A particle in a polyiamond of 18 triangles

▲A ▼B ▲C ▼D ▲E ▼F ▲G ··
▼H ▲I ▼J ▲K ▼L ▲M ▼N ▲O
·· ·· ·· ▼P ▲Q ▼R ·· ··

These equilateral triangles of side 1 are joined along their common edges. Bound the lowest eigenvalue λ₁ of the continuum −∇² with hard walls. How fast do the bounds converge?

Bounds are rounded outwards (lower ones down, upper ones up), and the tabulated levels μ are rounded down. Gaps and errors come from the printed numbers.

The area is 9√3/2, so Faber–Krahn gives λ₁ ≥ 2.331. Along the three lattice directions, chord lengths ℓ are at most (4, 3, 3) in E, K, L and M; (4, 3, 2) in B, C, D, F, G, J and N; (3, 3, 2) in P, Q and R. Each chord costs at least π²/ℓ², |∇ψ|² is 2/3 of the three squared derivatives' sum, and no triangle, listed or not, has a smaller Σ1/ℓ² than the first, so λ₁ ≥ (2π²/3)(1/16 + 1/9 + 1/9) ≥ 1.873.

Crouzeix–Raviart functions are linear on each triangle and match only at edge midpoints. Their lowest level μ obeys μu = 16u − 4s, where s sums u over the other edges of an edge's two triangles. By Collatz–Wielandt, the largest s/u for any positive u on the 21 inner edges bounds μ from below:

edge | u | s | s/u ≤
AB | 15 | 10 + 38 = 48 | 3.200
AH | 10 | 15 + 18 = 33 | 3.300
BC | 38 | 15 + 47 + 64 = 126 | 3.316
CD | 47 | 38 + 64 + 55 = 157 | 3.341
CJ | 64 | 38 + 47 + 49 + 80 = 214 | 3.344
DE | 55 | 47 + 50 + 86 = 183 | 3.328
EF | 50 | 55 + 86 + 26 = 167 | 3.340
EL | 86 | 55 + 50 + 94 + 88 = 287 | 3.338
FG | 26 | 50 + 35 = 85 | 3.270
GN | 35 | 26 + 61 + 29 = 116 | 3.315
HI | 18 | 10 + 49 = 59 | 3.278
IJ | 49 | 64 + 18 + 80 = 162 | 3.307
JK | 80 | 64 + 49 + 94 + 60 = 267 | 3.338
KL | 94 | 86 + 80 + 60 + 88 = 314 | 3.341
KP | 60 | 80 + 94 + 26 = 200 | 3.334
LM | 88 | 86 + 94 + 61 + 52 = 293 | 3.330
MN | 61 | 35 + 88 + 52 + 29 = 204 | 3.345
MR | 52 | 88 + 61 + 24 = 173 | 3.327
NO | 29 | 35 + 61 = 96 | 3.311
PQ | 26 | 60 + 24 = 84 | 3.231
QR | 24 | 52 + 26 = 78 | 3.250

So μ ≥ 16 − 4×204/61 = 160/61, from MN. Liu's bound 1/λ₁ ≤ 1/μ + (0.1893h)² allows for what such functions miss on triangles of side h. With h = 1 it gives λ₁ ≥ 2.397. From above, take a continuous piecewise linear ψ with these values on the lattice with h = 1/2, where dots lie on the wall:

     ·   ·   ·   ·   ·   ·   ·
   ·   4   7  10  12  10   7   ·
 ·   3   8  13  18  19  15   7   ·
   ·   4   8  14  19  18  11   4   ·
     ·   ·   ·  11  14  10   ·   ·   ·
               ·   6   6   ·
                 ·   ·   ·

With Σψ² = 3246 and Σψψ′ = 7961 over neighbouring pairs, λ₁ ≤ 32(9738 − 7961)/(9738 + 7961) ≤ 3.213. On finer meshes, the same two methods give:

h | edges | μ | lower | upper | gap/upper | time
1/2 | 96 | 2.8878 | 2.8149 | 3.2037 | 12% | 7 ms
1/4 | 408 | 2.959893 | 2.9404 | 3.0538 | 3.7% | 10 ms
1/8 | 1680 | 2.98342 | 2.97844 | 3.01205 | 1.1% | 30 ms
1/16 | 6816 | 2.991039 | 2.98978 | 3.00000 | 0.34% | 0.2 s (also bounding λ₂ to λ₅)

Given λ₂ ≥ 5.57 from the last mesh, Lehmann–Goerisch with 1345 quartic functions narrows this to 2.994770 ≤ λ₁ ≤ 2.994798.

Against λ₁ ≈ 2.99478, halving h divides the lower bound's error by 3.31, 3.33 and 3.27 in turn, and the upper bound's by 3.54, 3.42 and 3.31. The widest corners are 240°, where ψ grows as r^(3/4), so the factor should tend to 2^(3/2) = 2.83 rather than 4.